Two unequal rooms joined by two doors

The hard box 0 < x < 13, 0 < y < 9 has a thin hard wall at x = 7, open for 0 < y < 3 and 4 < y < 8. Bound the lowest levels of the continuum −∇².

Bounds, including those on the lowest level's shift, are rounded outwards (lower ones down, upper ones up). Gaps, percentages and the shift come from the printed numbers.

Without the wall, the first levels are 250π²/13689 = 0.1802 and 493π²/13689 = 0.3554. With the doors shut, the first is 130π²/3969 = 0.323267. At energy E, the mode sin qy with q = mπ/9 has κ = √(q² − E), and with unit value at the wall and zero at both ends, its slope drops there by D = κ(coth 7κ + coth 6κ).

Weinstein's method lowers the levels by relaxing ψ = 0 on the wall to the single condition ∫gψ dy = 0. Take g = 8 on (3, 3.25), 5 on (3.25, 3.75), 12 on (3.75, 4), 7 on (8, 8.25) and 1 on (8.25, 9), so that G = ∫g sin qy dy = [8 cos(3q) − 3 cos(13q/4) + 7 cos(15q/4) − 12 cos(4q) + 7 cos(8q) − 6 cos(33q/4) − cos(9q)]/q. At E = 0.26:

m | κ | D | G | G²/D ≤
1 | 0.37169i | −0.9085 | 7.671 | −64.77
2 | 0.47685 | 0.9580 | 3.307 | 11.42
3 | 0.9147 | 1.829 | −2.205 | 2.66
4 | 1.300 | 2.600 | −8.563 | 28.21
5 | 1.669 | 3.338 | 1.650 | 0.82
6 | 2.0314 | 4.063 | 3.295 | 2.68
7 | 2.3897 | 4.779 | 5.560 | 6.47
8 | 2.7456 | 5.491 | −4.062 | 3.01
9 | 3.100 | 6.200 | −2.919 | 1.38
10 | 3.453 | 6.906 | −0.982 | 0.14

The later terms add at most 7.17, for a total of at most −0.81. A negative total means that the constraint removes the one level below E, so λ₁ ≥ 0.26. From above, let ψ solve −∇²ψ = Eψ in each room. Across the doors it is piecewise linear, with 0 at the ends and 2 at 1.5, 2 at 2.5, 4 at 4.5, 6 at 6 and 3 at 7.5. Its transform is F = [4/3 sin(3q/2) + 4 sin(5q/2) − 4 sin(3q) − 8 sin(4q) + 20/3 sin(9q/2) + 10/3 sin(6q) + 4 sin(15q/2) − 6 sin(8q)]/q². At E = 0.268:

m | κ | D | F | F²D ≤
1 | 0.3823i | −1.0984 | 15.5078 | −264.1
2 | 0.4684 | 0.9415 | −7.387 | 51.4
3 | 0.9103 | 1.821 | 2.187 | 8.8
4 | 1.2967 | 2.593 | 7.040 | 128.6
5 | 1.667 | 3.334 | −1.608 | 8.7
6 | 2.0294 | 4.059 | −1.185 | 5.7
7 | 2.388 | 4.776 | −1.964 | 18.5
8 | 2.744 | 5.488 | 1.085 | 6.5
9 | 3.0986 | 6.197 | 0.540 | 1.9
10 | 3.452 | 6.904 | 0.107 | 0.1

The later terms add at most 30.8, for a total of at most −3.1. This has the sign of ∫|∇ψ|² − Eψ², so λ₁ ≤ 0.268. With several functions of each kind the sums become matrices, whose negative eigenvalues count the levels. The first row below starts afresh, with a constant g on each piece of wall and a single hat function in each door, and later rows subdivide these, most finely near the wall's tips.

functions g, ψ | λ₁ | λ₂ | λ₃ | λ₄ | λ₁'s gap/shift | time
2, 2 | 0.257 to 0.282 | 0.3622 to 0.3675 | 0.584 to 0.621 | 0.7184 to 0.7246 | 41% | 0.1 s
7, 8 | 0.2606 to 0.2655 | 0.3628 to 0.3638 | 0.5953 to 0.6018 | 0.7199 to 0.7213 | 8.1% | 0.2 s
14, 18 | 0.2620 to 0.2633 | 0.3631 to 0.3634 | 0.5970 to 0.5986 | 0.7203 to 0.7207 | 2.1% | 0.3 s
31, 36 | 0.26252 to 0.26264 | 0.3632 to 0.3633 | 0.5975 to 0.5978 | 0.7204 to 0.7205 | 0.20% | 0.5 s

The shift of λ₁ from the shut room is 0.06062 to 0.06075, and the table divides by the first. That is 42% of what removing the wall would give, with 78% of it open.